Magnetization curves of an Ising model on the edge-decorated honeycomb lattice, with J₁, J₂, J₃ and J₄

The infinite edge-decorated honeycomb lattice has sites (2,0), (0,2) of type A and (3,0), (1,1), (0,3) of type B, repeated with periods (2,2) and (−2,4), with metric R² = x² + xy + y². Each site has a spin σ = ±1, and H = Σ J σᵢσⱼ, counting each pair once, with couplings labelled by symmetry class.

class | R² | example | pairs per site
1 | 1 | (2,0) to (1,1), A–B | 6/5
2 | 3 | (3,0) to (1,1), B–B | 6/5
3 | 4 | (2,0) to (0,2), A–A | 3/5
4 | 7 | (0,2) to (3,0), A–B | 12/5

Bound the least energy per site E₀ at each magnetization M from 0 to 1, for (J₁, J₂, J₃, J₄) = (8, −1, −2, −1), (5, 2, 1, 1) and (−5, 1, 1, 1).

With spatial averages M = ⟨σ⟩ and C = ⟨σᵢσⱼ⟩, the energy per site is E = (6/5)J₁C₁ + (6/5)J₂C₂ + (3/5)J₃C₃ + (12/5)J₄C₄. An inequality that holds in every state of a small cluster can be averaged over all the cluster's symmetry images. That makes it a linear constraint on these moments in any configuration, periodic or not. Below, a, b, c, … are the values on a cluster's sites, in order, and brackets give the classes of their pairs. Coexisting domains of two structures attain the chord between their points (M, E). Kanamori's method proves a chord to be E₀ by writing E minus the chord as a sum of nonnegative terms. Overall M = (2M_A + 3M_B)/5.

For (8, −1, −2, −1), E = (48/5)C₁ − (6/5)C₂ − (6/5)C₃ − (12/5)C₄. A search of periodic cells suggests these structures, with moments (M_A, M_B, C₁, C₂, C₃, C₄):
I: σ = +1 on type A and σ = −1 on type B; (1, −1, −1, 1, 1, −1); M = −1/5, E = −48/5
II: σ = −1 on type A and σ = +1 on type B; (−1, 1, −1, 1, 1, −1); M = 1/5, E = −48/5
III: σ = +1 everywhere; (1, 1, 1, 1, 1, 1); M = 1, E = 24/5

On the triangle a (3,0), b (1,1), c (0,2) [types BBA; bc in class 1; ab in 2; ac in 4], ⟨(b+c−a)²⟩ = 3 + 2C₁ − 2C₂ − 2C₄ ≥ 1, as the sum is odd, so L₁ = 1 + C₁ − C₂ − C₄ ≥ 0.
On the triangle a (2,0), b (3,0), c (1,1) [types ABB; ab, ac in 1; bc in 2], (a+b+c)² ≥ 1 gives L₂ = 1 + 2C₁ + C₂ ≥ 0.
Chord I–II is exact, as E + 48/5 = (12/5)L₁ + (6/5)L₂ + (24/5)(1 + C₁) + (6/5)(1 − C₃) ≥ 0.
On (2,0), (1,1) [types AB; in class 1], L₃ = ⟨(1−a)(1−b)⟩ = 1 − M_A − M_B + C₁ ≥ 0.
On (3,0), (1,1) [types BB; in class 2], L₄ = ⟨(1−a)(1−b)⟩ = 1 − 2M_B + C₂ ≥ 0.
Chord II–III is exact, as E − (18M − 66/5) = (12/5)L₁ + (36/5)L₃ + (6/5)L₄ + (6/5)(1 − M_B) + (6/5)(1 − C₃) ≥ 0.

So in a field, with energy E − hM, M = 1/5 for 0 < h < 18 and M = 1 for h > 18. A linear program at fixed M also bounds E₀, starting from the range that the one-site moments leave each term alone (Fréchet's inequalities). The table gives its bound at the M of II as larger clusters are admitted, and the gap there, relative to the 1224/125 by which II beats a random arrangement with the same M, which has E = 24/125.

M | 1/5 | gap
each term alone (Fréchet) | −264/25 | 9.8%
plus L on ≤ 3 sites | −48/5 | 0

For (5, 2, 1, 1), E = 6C₁ + (12/5)C₂ + (3/5)C₃ + (12/5)C₄. The candidates are:
I: M = −1/5, E = −27/5
II: M = 1/5, E = −27/5
IV: σ = −1 only where x − y ≡ 1 mod 3 (5-site cell); (0, 1, 0, 1, −1, 0); M = 3/5, E = 9/5
III: M = 1, E = 57/5

On (3,0), (0,2) [types BA; in class 4], L₅ = ⟨(1+a)(1+b)⟩ = 1 + M_A + M_B + C₄ ≥ 0.
On a (2,−1), b (2,0), c (3,0), d (0,2) [types BABA; ab, bc in 1; ac in 2; bd in 3; ad, cd in 4], ⟨(a+b+c+d−1)²⟩ = 5 − 4M_A − 4M_B + 4C₁ + 2C₂ + 2C₃ + 4C₄ ≥ 1, so L₆ = 2 − 2M_A − 2M_B + 2C₁ + C₂ + C₃ + 2C₄ ≥ 0.
Chord I–II is exact, as E + 27/5 = (9/5)L₂ + (6/5)L₅ + (3/5)L₆ + (6/5)(1 + C₁) ≥ 0.
On the sites of L₅, L₇ = ⟨(1−a)(1−b)⟩ = 1 − M_A − M_B + C₄ ≥ 0.
Chord II–IV is exact, as E − (18M − 9) = (24/5)L₃ + (9/5)L₄ + (3/5)L₆ + (6/5)L₇ ≥ 0.
On (2,0), (0,2) [types AA; in class 3], L₈ = ⟨(1−a)(1−b)⟩ = 1 − 2M_A + C₃ ≥ 0.
Chord IV–III is exact, as E − (24M − 63/5) = 6L₃ + (12/5)L₄ + (12/5)L₇ + (3/5)L₈ + (6/5)(1 − M_B) ≥ 0.
So M = 1/5 for 0 < h < 18, M = 3/5 for 18 < h < 24 and M = 1 for h > 24.

For (−5, 1, 1, 1), E = −6C₁ + (6/5)C₂ + (3/5)C₃ + (12/5)C₄. The candidates are:
V: σ = +1 only at (0,−2), (1,−2), (1,1), (4,1), (−1,2), (0,2), (0,3), (3,3), with periods (4,4), (−4,8) (20-site cell); (−1/2, 0, 1/2, 0, 0, −1/2); M = −1/5, E = −21/5
VI: σ = −1 only at (0,−2), (1,−2), (1,1), (4,1), (−1,2), (0,2), (0,3), (3,3), with periods (4,4), (−4,8) (20-site cell); (1/2, 0, 1/2, 0, 0, −1/2); M = 1/5, E = −21/5
III: M = 1, E = −9/5

On (2,0), (1,1), (0,2) [types ABA; ab, bc in 1; ac in 3], (a−b+c)² ≥ 1 gives L₉ = 1 − 2C₁ + C₃ ≥ 0.
On the sites of L₂, (b+c−a)² ≥ 1 gives L₁₀ = 1 − 2C₁ + C₂ ≥ 0.
On (2,0), (3,0), (0,2) [types ABA; ab in 1; ac in 3; bc in 4], (b+c−a)² ≥ 1 gives L₁₁ = 1 − C₁ − C₃ + C₄ ≥ 0.
On (2,−1), (3,0), (0,2) [types BBA; ab in 2; ac, bc in 4], (a+b+c)² ≥ 1 gives L₁₂ = 1 + C₂ + 2C₄ ≥ 0.
Chord V–VI is exact, as E + 21/5 = (9/5)L₉ + (3/5)L₁₀ + (6/5)L₁₁ + (3/5)L₁₂ ≥ 0.
On the sites of L₆, ⟨(a−b+c+d−1)²⟩ = 5 − 4M_B − 4C₁ + 2C₂ − 2C₃ + 4C₄ ≥ 1, so L₁₃ = 2 − 2M_B − 2C₁ + C₂ − C₃ + 2C₄ ≥ 0.
Chord VI–III is exact, as E − (3M − 24/5) = (6/5)L₇ + (3/2)L₉ + (9/10)L₁₀ + (3/5)L₁₁ + (3/10)L₁₃ ≥ 0.
So M = 1/5 for 0 < h < 3 and M = 1 for h > 3. At M = 1/5 the linear program's bound, with Fréchet's inequalities always kept, drops from −21/5 to −33/5 without L₉. No other single L matters there.

The searches whose results were kept took 0.02 s, with candidate clusters and inequalities already listed.